Bose–Bose mixture on the zigzag chain at filling 1/2 + 1/2

Each site of the infinite zigzag chain (short bonds join i to i + 1, and long bonds i to i + 2) holds any number of bosons a and b, with n = n_a + n_b. A site has 2 short bonds and 2 long bonds.
H = −Σ_short K_ij − ¼ Σ_long K_ij + Σ u_i, with K_ij = a_i†a_j + ½b_i†b_j + h.c. and u = 6n_a(n_a − 1) + 6n_b(n_b − 1) − 6n_a n_b.
Bound e, the lowest energy per site at mean density ⟨n_a⟩ = 1/2 and ⟨n_b⟩ = 1/2.

Bounds and percentage ranges are rounded outwards (lower ends down, upper ends up). Gaps and other percentages come from the printed numbers.

Anderson's bound writes H as a sum of overlapping cluster Hamiltonians h, each at least its lowest level. A chemical potential handles the density: replacing u by v = u + 3.3n shifts e by 3.3. Each h conserves N = Σ n, so small N can be diagonalized (levels at or near the minimum are rounded down, to certified floors). For the tail of large N, h is bounded by a sum of one-site floors, since K_ij ≤ κ_i + κ_j with κ = n_a + ½n_b, and minimizing over the composition gives u ≥ (3/2)n² − 6n. Of the coefficients of n_a and n_b, the lower is used for n.
A short bond has h = −K₁₂ + 0.4(v₁ + v₂). On |a, b⟩, |ab, 0⟩ (symmetrized) it is [2.64, −3/2; −3/2, 0.24]. For N = 0…6 the lowest levels, with their (N_a, N_b), are 0, 0.32 (1, 0), −0.481 (1, 1), 0.222 (2, 1), −0.457 (2, 2), 1.713 (3, 2), 3.114 (3, 3). For whole n the floor is 0.6n² − 2.08n ≥ 2n − 6.84 on each end, so h ≥ 2N − 13.68, which is at least 0.32 from N = 7 on.
A long bond has 1/4 times the h of a short bond.
So e ≥ −3.3 − 0.481 − 0.1203 ≥ −3.902.

Trial states bound e from above. The best Gutzwiller product of one-site states that was found has probabilities P(0), P(1), … ≈ 0.425, 0.164, 0.398, 0.013, <0.001, … with |⟨a⟩| = 0.47 and |⟨b⟩| = 0.42. From its unrounded amplitudes, on-site energy −2.3682 and hopping −0.7816 give e ≤ −3.149. Products of clusters of 2 sites, holding 1/2 of the short bonds, give −3.218. Matrix-product states of bond dimension 2, 4 and 8 give −3.268, −3.379 and −3.393.

In the table, a cluster's bonds first have equal weights within a class, each with its share of its ends. Then each u, n_a, n_b and bond gets its own weight. The chemical potential is optimized for every entry. Sectors up to the listed N are certified one by one, on symmetric states, which hold the lowest level by Perron–Frobenius. Gaps from the reweighted bounds to −3.393 are relative to T = 0.834, the size of the hopping energy in the matrix-product state.
clusters | sites | N ≤ | states in the largest sector | e ≥ (equal) | e ≥ (reweighted) | gap | seconds
bonds | 2, 2 | 18 | 50 | −3.902 | −3.902 | 61% | 1
pairs of adjacent bonds of one class | 3, 3 | 11 | 300 | −3.633 | −3.609 | 26% | 3
triangles | 3 | 11 | 300 | −3.601 | −3.598 | 25% | 1
two triangles on one bond | 4 | 14 | 7200 | −3.531 | −3.509 | 14% | 11

Once averaged over the lattice's symmetries, a state has the same ⟨n⟩, ⟨u⟩ and ⟨K⟩ throughout each class, and reweighting exploits that. The optimum of the equally weighted two triangles on one bond has these uncertified averages:
part | averages | its best share of the class's u or K
α: 2 sites of degree 2 | ⟨n⟩ = 1.00, ⟨u⟩ = −2.54 | 0.18
β: 2 sites of degree 3 | ⟨n⟩ = 1.00, ⟨u⟩ = −2.42 | 0.82
2 short bonds α–β | ⟨K⟩ = 0.92 | 0.51
2 long bonds α–β | ⟨K⟩ = 0.70 | 1.00
1 short bond β–β | ⟨K⟩ = 0.82 | 0.49
After reweighting, ⟨u⟩ = −2.45 on sites, ⟨K⟩ = 0.87 on short bonds and ⟨K⟩ = 0.77 on long bonds. Leaving the weights of n, of u or of the bonds unoptimized gives −3.528, −3.528 or −3.523. With all weights free, also making equivalent sites agree on every P(n) up to n = 4 gives −3.507. At the reweighted optimum (−3.509) the 4-site cluster has N = 4, and P(n) ≈ 0.428, 0.154, 0.410, 0.008, <0.001, … on a site of degree 3, against 0.448, 0.115, 0.428, 0.009, <0.001, … in the matrix-product state. Thus −3.507 ≤ e ≤ −3.393, and the Gutzwiller bound is too high by 29% to 43% of T.

With the hopping scaled by s, using reweighted triangles:
s | e ≥ | Gutzwiller e ≤
1/4 | −3.035 | −2.999
1/2 | −3.147 | −2.999
3/4 | −3.339 | −3.010
5/4 | −3.908 | −3.381
3/2 | −4.253 | −3.665
2 | −5.012 | −4.323
As e is concave in s, the true hopping energy at s = 1 is at least (−5.012 + 3.393)/1 = −1.619 and at most (−3.393 + 3.147)/0.5 = −0.492.